Bounds from concavity in the spinless t–V model on the ruby lattice at n = 1/2

Spinless fermions move on an infinite two-dimensional lattice with sites A, B, C, D, E and F in each cell. Each cell's bonds, with the far end's cell offset in brackets, are of two types:
  α: A–B, A–F, B–C, C–D, D–E, E–F
  β: A–C(1,0), F–D(1,0), A–E(0,1), B–D(0,1), E–C(1,−1), F–B(1,−1)
Each site has four bonds.

  H = Σ_bonds [−t T_ij + V q_i q_j],

with T_ij = c†_i c_j + h.c. and q_i = n_i − ½. Here t = 1 and V = 6. There are n = 1/2 fermions per site, or 3 per cell, and e is the ground-state energy per site. What do energy bounds at other values of V prove about w = ⟨∂H/∂V⟩ per site, in any ground state at V = 6?

Bounds on e and w are rounded outwards (lower ones down, upper ones up), and a tiny safety margin can shift even round values. Gaps come from the printed numbers.

Here w = ⟨q_i q_j on α bonds⟩ + ⟨q_i q_j on β bonds⟩, averaged over equivalent terms. The ground state at V = 6 is a trial state at any other V, so e(V) ≤ e(6) + (V − 6)w. A lower bound at a larger V therefore limits w from below, and one at a smaller V from above.

Lower bounds come from Anderson's argument. In a symmetry-averaged state equivalent terms have equal means, so one cell of H − μ Σ q_i has the same mean as any cluster operator h with the same total coefficient for each type of term. That mean is at least the lowest level of h over all particle numbers. All sites are equivalent. The coefficients are optimized on the sites A00 B00 F00 D01 E01 C10, and then on A01 B01 F01 D02 E02 F02 B10 A11 B11 C11 D11 E11 D12, in 2 s a point. Sites are named by position, so B10 is site B of cell (1,0). Upper bounds are from mean-field states or strips in matrix-product states of bond dimension up to 64. The gap between the two is given relative to the energy that the upper bound gains over uncorrelated sites, filled at random. These have energy 0.

At V = 6, with sites numbered from 1 as listed, the coefficients on six sites, at μ = 0.03, round to
  h = −2.71 T_12 − 3.19 T_13 − 0.1 T_45 − 2.65 T_15 − 2.16 T_16 − 1.17 T_24 − 0.02 T_56 + 20.08 q_1 q_2 + 13.53 q_1 q_3 + 2.39 q_4 q_5 + 13.53 q_1 q_5 + 12.78 q_1 q_6 − 1.32 q_2 q_4 + 11.01 q_5 q_6 + 0.04 q_1 + 0.05 q_2 + 0.02 q_3 − 0.13 q_4 − 0.14 q_5 − 0.02 q_6.
With 0, 1, 2, … fermions the lowest levels are about 18.09, −13.22, −14.007, −14.015, −14.015, −13.47, 17.91. The proved minimum gives e ≥ −14.0154/6 ≥ −2.336.

At V = 12, the coefficients on six sites, at μ = 0.02, round to
  h = −2.29 T_12 − 3.68 T_13 − 0.03 T_45 − 2.47 T_15 − 2.25 T_16 − 1.27 T_24 − 0.01 T_56 + 45.1 q_1 q_2 + 23.97 q_1 q_3 + 2.93 q_4 q_5 + 25.76 q_1 q_5 + 24.38 q_1 q_6 − 1.57 q_2 q_4 + 23.43 q_5 q_6 + 0.02 q_1 + 0.17 q_2 − 0.14 q_3 − 0.08 q_4 − 0.08 q_5 − 0.01 q_6.
The levels are about 36.06, −24.26, −25.084, −25.090, −25.087, −24.42, 35.94. The proved minimum gives e ≥ −25.0896/6 ≥ −4.182. A separate certificate, not shown, has less rounded coefficients, and its own minimum over all particle numbers gives −4.181.

The table's other lower bounds, including all those on 13 sites, come from separate certificates that are not shown. Unless stated otherwise, what follows uses the better lower bound in each row.
V | lower bound, 6 sites | lower bound, 13 sites | upper bound | gap
0 | −1.001 | −0.902 | – | –
1.5 | −1.217 | −1.102 | – | –
3 | −1.535 | −1.410 | −1.307 | 7.9%
4.5 | −1.916 | −1.801 | – | –
6 | −2.336 | −2.232 | −2.173 | 2.7%
9 | −3.237 | −3.155 | – | –
12 | −4.181 | −4.114 | −4.090 | 0.59%
18 | −6.122 | −6.073 | – | –
24 | −8.091 | −8.054 | – | –

The chords from V = 6 are:
  to 0: w ≤ (−2.173 + 0.902)/6 ≤ −0.211
  to 1.5: w ≤ (−2.173 + 1.102)/4.5 ≤ −0.238
  to 3: w ≤ (−2.173 + 1.410)/3 ≤ −0.254
  to 4.5: w ≤ (−2.173 + 1.801)/1.5 ≤ −0.248
  to 9: w ≥ (−3.155 + 2.173)/3 ≥ −0.328
  to 12: w ≥ (−4.114 + 2.173)/6 ≥ −0.324
  to 18: w ≥ (−6.073 + 2.173)/12 ≥ −0.325
  to 24: w ≥ (−8.054 + 2.173)/18 ≥ −0.327
So −0.324 ≤ w ≤ −0.254, from V = 12 and 3. The trial state has −0.308 (uncertified). With six sites the range is −0.329 to −0.212. The short chord to 9 is not the best, and over so small a step the gap 0.059 amounts to 0.020 in w.

At V = 3 the best chords go to 9 and 1.5: w ≥ (−3.155 + 1.307)/6 ≥ −0.308 and w ≤ (−1.307 + 1.102)/1.5 ≤ −0.136, against −0.257 in the trial state.
At V = 12 the best chords go to 24 and 9: w ≥ (−8.054 + 4.090)/12 ≥ −0.331 and w ≤ (−4.090 + 3.155)/3 ≤ −0.311, against −0.326 in the trial state.
Thus w falls by at least 0.003 from V = 3 to 12. Concavity also fills in the table: e(7.5) is at least the average of −2.232 and −3.155, so at least −2.694, and at most −2.173 + 1.5 × (−0.254) ≤ −2.554.